A wire network of four cells at flux 1/4 per square

1 1 1 ·
2 3 4 4

Equal digits mark the unit squares of one cell, and thin wires follow the cells' outlines. With f = 1/4 flux quanta per square, bound the lowest eigenvalue λ of (−i d/ds − a)², where a is the vector potential along a wire and junctions are Kirchhoff. In a superconductor, λ sets the Little–Parks shift of Tc.

Bounds are rounded outwards (lower ones down, upper ones up). Percentages come from the printed bounds.

From the picture's lower left corner, the junctions are at A(0, 1), B(1, 1), C(2, 1), D(3, 1), E(1, 0), F(2, 0). A ring of length P whose flux is δ from an integer costs at least (2πδ/P)². Share out each wire's kinetic energy among rings:

cells enclosed | wires | P | flux | level | share | share×level ≥
1 | AB AD BC CD | 8 | 3/4 | π²/256 | 1/4 | 0.0096
3 | BC BE CF EF | 4 | 1/4 | π²/64 | 1/4 | 0.0385
4 | CD CF DF | 6 | 1/2 | π²/36 | 1/4 | 0.0685
2, 3 | AB AE BC CF EF | 6 | 1/2 | π²/36 | 1/4 | 0.0685
1, 2, 4 | AD AE BC BE CF DF | 14 | 3/2 | π²/196 | 1/4 | 0.0125
1, 3, 4 | AB AD BE DF EF | 12 | 3/2 | π²/144 | 1/2 | 0.0342

No wire's shares may exceed 1 in all, and each wire collects share×level from every ring through it. The phase θ is for later.

wire | cells beside it | ℓ | θ = 2πf∫x dy | share used | cost per probability
AB | 1, 2 | 1 | 0 | 1 | 0.0096 + 0.0685 + 0.0342 = 0.1123
AD | 1 | 5 | −3π/2 | 1 | 0.0096 + 0.0125 + 0.0342 = 0.0563
AE | 2 | 2 | 0 | 1/2 | 0.0685 + 0.0125 = 0.0810
BC | 1, 3 | 1 | 0 | 1 | 0.0096 + 0.0385 + 0.0685 + 0.0125 = 0.1291
BE | 2, 3 | 1 | −π/2 | 1 | 0.0385 + 0.0125 + 0.0342 = 0.0852
CD | 1, 4 | 1 | 0 | 1/2 | 0.0096 + 0.0685 = 0.0781
CF | 3, 4 | 1 | −π | 1 | 0.0385 + 0.0685 + 0.0685 + 0.0125 = 0.1880
DF | 4 | 4 | −2π | 1 | 0.0685 + 0.0125 + 0.0342 = 0.1152
EF | 3 | 1 | 0 | 1 | 0.0385 + 0.0685 + 0.0342 = 0.1412

The cheapest wire bounds the whole, so λ ≥ 0.0563, set by AD. From above, London's trial state has constant modulus. If its phase winds (1, 0, 0, 1) times around the cells, its loop currents 2πj obey Kirchhoff's equations, with lengths as resistances and winding − flux as the source:

8j₁ − j₂ − j₃ − j₄ = 1 − 3/4
−j₁ + 4j₂ − j₃ = −1/4
−j₁ − j₂ + 4j₃ − j₄ = −1/4
−j₁ − j₃ + 6j₄ = 1 − 1/2

Thus j ≈ (0.02566, −0.06954, −0.05381, 0.07864), and Σj×(right side) ≈ 0.07657. Times 4π², over the total length 17, this gives λ ≤ 0.1779. The windings (1, 0, 0, 0) give the next-lowest value, 0.2355.

Solving on each wire gives an exact count. The levels below k² number Σ⌊kℓ/π⌋ plus the negative pivots of the Hermitian matrix with diagonal Σ cot kℓ and off-diagonals −Σexp(iθ)/sin kℓ.

Here every kℓ is below π, so only the pivots count.

k | pivots, A to F | count
0.3646 | 3.48, 5.60, 6.46, 0.800, 1.58, 0.011 | 0
0.3647 | 3.48, 5.60, 6.45, 0.798, 1.58, −0.0089 | 1

The count gives 0.132933 ≤ λ ≤ 0.133007. The rings reach 42% of that upper bound, and London's exceeds it by 34%.

The three methods at this and other fields:

flux f | rings' bound, best shares | λ | London's bound | windings
1/12 | 0.0447 | 0.0647 to 0.0648 | 0.0668 | (0, 0, 0, 0)
1/6 | 0.0652 | 0.121 to 0.122 | 0.134 | (1, 0, 0, 0)
1/4 | 0.0596 | 0.132933 to 0.133007 | 0.178 | (1, 0, 0, 1)
1/3 | 0.0403 | 0.126 to 0.127 | 0.202 | (1, 0, 0, 1)
5/12 | 0.0438 | 0.116 to 0.117 | 0.257 | (1, 1, 0, 1)
1/2 | 0.0990 | 0.133 to 0.134 | 0.312 | (2, 1, 0, 1)